Weighted cluster bounds for the mass-imbalanced Hubbard model on the triangular tube at n = 1/3

Spin-½ electrons move on an infinite one-dimensional lattice with sites A, B and C in each cell. Each cell's bonds, with the far end's cell offset in brackets, are of two types:
  α (legs): A–A(1), B–B(1), C–C(1), with t↑ = 1, t↓ = 0.8
  β (rungs): A–B, A–C, B–C, with t↑ = 2, t↓ = 1.6
Each site has four bonds.

  H = Σ_bonds [−t↑ T↑_ij − t↓ T↓_ij] + Σ_sites U d_i,

with T↑_ij = c†_i↑ c_j↑ + h.c., T↓_ij = c†_i↓ c_j↓ + h.c., n_i = n_i↑ + n_i↓ and d_i = n_i↑ n_i↓. Here U = 2. There are n = 1/3 electrons per site, or 1 per cell, with any magnetization, and e is the ground-state energy per site. How well do clusters of 2 to 8 sites bound e from below?

Bounds are rounded outwards (lower ones down, upper ones up), and levels are rounded down unless marked “about”; a tiny safety margin can shift even round values. Unless stated otherwise, gaps and percentages come from the printed numbers.

Single bonds. Sharing each site's terms equally among its bonds writes H − μ Σ n_i, with μ = −5.5, as a sum of two-site operators h.
  α, 3 per cell: h = −T↑_12 − 0.8 T↓_12 + 0.5(d_1 + d_2) + 1.375(n_1 + n_2). With N = 0 to 4 electrons the lowest levels are 0, 0.375, 3 − 0.05√1321 ≥ 1.1827, 3.625 and 6.5.
  β, 3 per cell: h = −2 T↑_12 − 1.6 T↓_12 + 0.5(d_1 + d_2) + 1.375(n_1 + n_2). The levels are 0, −0.625, −0.6087, 2.625 and 6.5.
A cell has ⟨Σ n_i⟩ = 1, so e ≥ [3 × (0) + 3 × (−0.625) − 5.5]/3 ≥ −2.4584.

Upper bounds come from trial states. Uncorrelated sites, filled at random so as to minimize just the on-site terms, have energy 0. A Hartree–Fock state (local spins up to 0.03, a net spin of 0.03 per site) gives e ≤ −1.5371. Matrix-product states of bond dimension 16, 40 and 100 give e ≤ −1.5282, −1.5327 and −1.5338. A gap is the distance from a lower bound to −1.5371, relative to the energy 1.5371 gained over the uncorrelated sites.

Anderson's clusters. Averaging a ground state over the lattice's symmetries keeps its energy and gives equivalent terms equal means. All sites are equivalent. So if a cluster operator h has the same total coefficient, for each type of term, as one cell of H − μ Σ n_i, then 3e − μ = ⟨h⟩, which is at least the lowest level λ of h over all sectors of particle number and Sᶻ. Each bound has its own best μ, and a cluster's means refer to a mixture of the lowest states of h with the right density. The table gives the lower bound on e when each total is shared equally, and when the shares are optimized. Sites are named by position, so B1 is site B of cell 1.
row | sites | shape | bonds | largest sector | equal weights | optimized | gap | seconds
(a) | A0 B0 A1 | path | 1α 1β | 9 | −2.2361 | −2.0001 | 30% | <0.1
(b) | A0 B0 C0 A1 | triangle, one dangling site | 1α 3β | 36 | −1.9717 | −1.8640 | 21% | 0.1
(c) | A0 B0 C0 A1 B1 | triangle, 4-ring | 2α 4β | 100 | −1.8494 | −1.7932 | 17% | 0.2
(d) | A0 A1 B1 C1 A2 | triangle, two dangling sites | 2α 3β | 100 | −2.1694 | −1.8026 | 17% | 0.2
(e) | A0 B0 C0 A1 B1 C1 | two triangles, three 4-rings | 3α 6β | 400 | −1.7517 | −1.7517 | 14% | 0.4
(f) | A0 B0 A1 B1 C1 A2 | triangle, 4-ring, one dangling site | 3α 4β | 400 | −2.0041 | −1.7516 | 14% | 1
(g) | A0 B0 C0 A1 B1 C1 A2 | two triangles, three 4-rings, one dangling site | 4α 6β | 1225 | −1.7645 | −1.6674 | 8.5% | 3
(h) | A0 B0 A1 B1 C1 A2 B2 | triangle, two 4-rings | 4α 5β | 1225 | −1.7982 | −1.6860 | 9.7% | 3
(i) | A0 B0 C0 A1 B1 C1 A2 B2 | two triangles, four 4-rings | 5α 7β | 4900 | −1.6859 | −1.6295 | 6.0% | 21
With equal weights (d), (f), (g) and (h) each lose to some smaller cluster. Optimized, (g) with 7 sites beats every equal-weight row.

Number the sites as listed, from 1. Row (a) has bonds α 13, β 12. Its optimized weights, at μ = −4.58, round to
  h = −2.4 T↓_13 − 4.8 T↓_12 − 3 T↑_13 − 6 T↑_12 + 2 d_1 + 2 d_2 + 2 d_3 + 7.58 n_1 + 4.58 n_2 + 1.58 n_3.
With 0, 1, 2, … electrons the lowest levels are about 0.00, −1.420, −1.12, 2.05, 6.18, 18.70, 33.48. The proved minimum gives e ≥ [−1.4201 − 4.58]/3 ≥ −2.0001.

Row (c) has bonds α 14 25, β 12 13 23 45. Its optimized weights, at μ = −4.45, round to
  h = −2.4(T↓_14 + T↓_25)/2 − 2.19 T↓_12 − 1.97(T↓_13 + T↓_23)/2 − 0.64 T↓_45 − 3(T↑_14 + T↑_25)/2 − 2.2 T↑_12 − 2.71(T↑_13 + T↑_23)/2 − 1.09 T↑_45 + 3.68(d_1 + d_2)/2 + 0.77 d_3 + 1.55(d_4 + d_5)/2 + 8.09(n_1 + n_2)/2 + 1.84 n_3 + 3.42(n_4 + n_5)/2.
The levels are about 0.00, −0.931, −0.929, 0.35, 2.15, 4.55, 7.46, 11.57, 16.51, 24.16, 32.70. The proved minimum gives e ≥ [−0.9310 − 4.45]/3 ≥ −1.7937. A separate certificate, not shown, has less rounded coefficients, and its own minimum over all particle numbers gives −1.7932.

Row (f) has bonds α 13 24 36, β 12 34 35 45. Its optimized weights, at μ = −4.49, round to
  h = −1.06 T↓_13 − 0.55 T↓_24 − 0.79 T↓_36 + 0.32 T↓_12 − 2.52 T↓_34 − 1.94 T↓_35 − 0.66 T↓_45 − 1.06 T↑_13 − 0.55 T↑_24 − 1.39 T↑_36 − 0.28 T↑_12 − 2.52 T↑_34 − 1.94 T↑_35 − 1.26 T↑_45 + 0.33 d_1 + 0.04 d_2 + 2.77 d_3 + 1.51 d_4 + d_5 + 0.35 d_6 + 0.69 n_1 + 0.22 n_2 + 5.9 n_3 + 3.49 n_4 + 2.44 n_5 + 0.73 n_6.
The levels are about 0.00, −0.763, −0.765, −0.761, −0.49, 0.37, 1.37, 2.65, 4.29, 8.42, 13.66, 22.50, 32.94. The proved minimum gives e ≥ [−0.7651 − 4.49]/3 = −1.7517. A separate certificate with less rounded coefficients gives −1.7516.

Row (h) has bonds α 13 24 36 47, β 12 34 35 45 67. In its certificate, at μ = −3.49, h is the sum over rows of the coefficient times the average of the operators.
operators | equal share | mean at equal shares (uncertified) | optimized coefficient, rounded
T↑_ij on β bonds, total −6:
  T↑_12, T↑_67 | 2/5 | 0.29 | −0.88
  T↑_34 | 1/5 | 0.55 | −2.32
  T↑_35, T↑_45 | 2/5 | 0.46 | −2.8
T↓_ij on β bonds, total −4.8:
  T↓_12, T↓_67 | 2/5 | 0.12 | −0.54
  T↓_34 | 1/5 | 0.55 | −2.01
  T↓_35, T↓_45 | 2/5 | 0.47 | −2.25
d_i, total 6:
  d_1, d_2, d_6, d_7 | 4/7 | 0.01 | 1.33
  d_3, d_4 | 2/7 | 0.06 | 3.78
  d_5 | 1/7 | 0.03 | 0.89
n_i, total 10.47:
  n_1, n_2, n_6, n_7 | 4/7 | 0.21 | 1.6
  n_3, n_4 | 2/7 | 0.55 | 7.19
  n_5 | 1/7 | 0.39 | 1.68
The terms that leave no choice add −3(T↑_13 + T↑_24 + T↑_36 + T↑_47)/4 − 2.4(T↓_13 + T↓_24 + T↓_36 + T↓_47)/4.
The levels are about 0.00, −1.14, −1.569, −1.567, −1.33, −0.76, −0.05, 0.79, 1.72, 2.71, 3.88, 7.70, 12.16, 18.97, 26.94. The proved minimum gives e ≥ [−1.5686 − 3.49]/3 = −1.6862. A separate certificate with less rounded coefficients gives −1.6860. Equal weights let ⟨T↓_34⟩ exceed ⟨T↓_12⟩ by 0.43, and the optimum brings both to about 0.28.

Reweighting (h) gains 0.1122, or 43% of its gap at equal weights. By the unrounded bounds of separate runs, reweighting only n_i gives 97% of that gain, only d_i gives 55%, only T↓_ij gives 45% and only T↑_ij gives 29%. Reweighting all but n_i gives 99%, all but d_i gives 99%, all but T↓_ij gives over 99% and all but T↑_ij gives over 99%.

The gap 0.1489 of (h) splits among the terms of H by the difference of their uncertified means:
term | coefficient per site | mean in the bound | in the best trial state | part of the gap
T↑_ij on α bonds | −1 | 0.2843 | 0.2053 | 0.079
T↓_ij on α bonds | −0.8 | 0.2839 | 0.2053 | 0.063
T↑_ij on β bonds | −2 | 0.3800 | 0.3875 | −0.015
T↓_ij on β bonds | −1.6 | 0.2848 | 0.2792 | 0.009
d_i | 2 | 0.0205 | 0.0270 | 0.013

Result: −1.6295 ≤ e ≤ −1.5371, a gap of 6.0%. The lower bound comes from row (i), by a separate certificate that is not shown.